First stop band for sound in a laminate of two layers

Longitudinal waves cross an infinite laminate of period 1, obeying −(p u′)′ = λ w u with λ = (2πν)². Its layers have thicknesses d = 0.4 and 0.6, moduli p = 4 and 2, and densities w = 1 and 5. Bound the frequencies ν₁ and ν₂ at the edges of the first gap.

Bounds are rounded outwards (lower ones down, upper ones up). Percentages come from the printed numbers, and those after “at least” are rounded down.

The edges are the two lowest antiperiodic eigenvalues λⱼ = 1/xⱼ, and by Hadamard's theorem the period's transfer matrix has (2 + tr T)/4 = Π(1 − λxⱼ). A layer with r = d/p, m = wd and φ² = λrm multiplies (u, pu′) by [[cos φ, r sin φ/φ], [−λm sin φ/φ, cos φ]]. The running product T is a power series with exact rational coefficients, shown here cut short and rounded:

through layer | r | m | T₁₁ | T₁₂ | T₂₁ | T₂₂
1 | 0.1 | 0.4 | 1 − 0.02λ + 6.6667×10⁻⁵λ² | 0.1 − 0.00066667λ | −0.4λ + 0.0026667λ² | 1 − 0.02λ + 6.6667×10⁻⁵λ²
2 | 0.3 | 3 | 1 − 0.59λ + 0.061617λ² | 0.4 − 0.096667λ | −3.4λ + 0.69267λ² | 1 − 0.77λ + 0.089817λ²

The full, unrounded product has
(2 + tr T)/4 ≈ 1 − 0.34 λ + 0.0378583 λ² − 0.00167394 λ³ + 3.95300×10⁻⁵ λ⁴ − 5.80094×10⁻⁷ λ⁵ + …

The xⱼ are the Green's operator's eigenvalues, all positive, and Newton's identities give its traces sₙ = Σ xⱼⁿ:
s₁ = Σr Σm/4 = 0.4×3.4/4 = 0.34
s₂ ≈ 0.34 s₁ − 0.0378583 × 2 ≈ 0.0398834
s₃ ≈ 0.34 s₂ − 0.0378583 s₁ + 0.00167394 × 3 ≈ 0.00571035
s₄ ≈ 0.34 s₃ − 0.0378583 s₂ + 0.00167394 s₁ − 3.95300×10⁻⁵ × 4 ≈ 0.000842621
s₅ ≈ 0.34 s₄ − 0.0378583 s₃ + 0.00167394 s₂ − 3.95300×10⁻⁵ s₁ + 5.80094×10⁻⁷ × 5 ≈ 0.000126530

Since x₁ ≤ s₁, ν₁ ≥ 0.272 (Lyapunov, Krein). The ratio sₙ/sₙ₋₁ bounds x₁ from below, being a weighted mean of the xⱼ. Likewise the roots of (s₃ − xs₂)(s₅ − xs₄) = (s₄ − xs₃)² are Ritz values, and bound x₁ and x₂ from below. From these s₂ to s₅, x² − 0.23514x + 0.012539 ≈ 0, so x₁ ≥ 0.15339 and x₂ ≥ 0.0817. Each leaves less of s₅ for the other: x₁⁵ + x₂⁵ ≤ s₅, with x₂ ≤ x₁, gives x₁ ≤ 0.16516 and x₂ ≤ 0.133. The exact traces confirm all four. Without rounding, in terms of ν = 1/(2π√x), and ending at other traces, against a true gap of about 0.065898 (uncertified, from the roots of 2 + tr T):

last trace | ν₁ | ν₂ | share of the gap proved
1 | ≥ 0.272 | ≥ 0.386 | none
2 | [0.356, 0.465] | ≥ 0.423 | none
3 | [0.376, 0.421] | ≥ 0.424 | 4.55%
4 | [0.385, 0.414] | [0.428, 1.149] | 21.2%
5 | [0.391, 0.407] | [0.436, 0.557] | 44.0%
6 | [0.3969, 0.3999] | [0.454, 0.475] | 82.1%
7 | [0.39807, 0.39838] | [0.4624, 0.4655] | 97.2%
8 | [0.398189, 0.398219] | [0.46387, 0.46428] | 99.6%
9 | [0.3982006, 0.3982035] | [0.464070, 0.464123] | 99.95%

Nine traces take 37 ms and forbid 0.3982035 < ν < 0.464070, a band 15% as wide as its central frequency. By their upper bounds, the two edges supply at least 46% and 34% of s₁, and 71% and 28% of s₃. The travel time is Σ√(rm) ≈ 0.200 + 0.949, so Bragg's condition gives ν ≈ 0.435, inside the gap.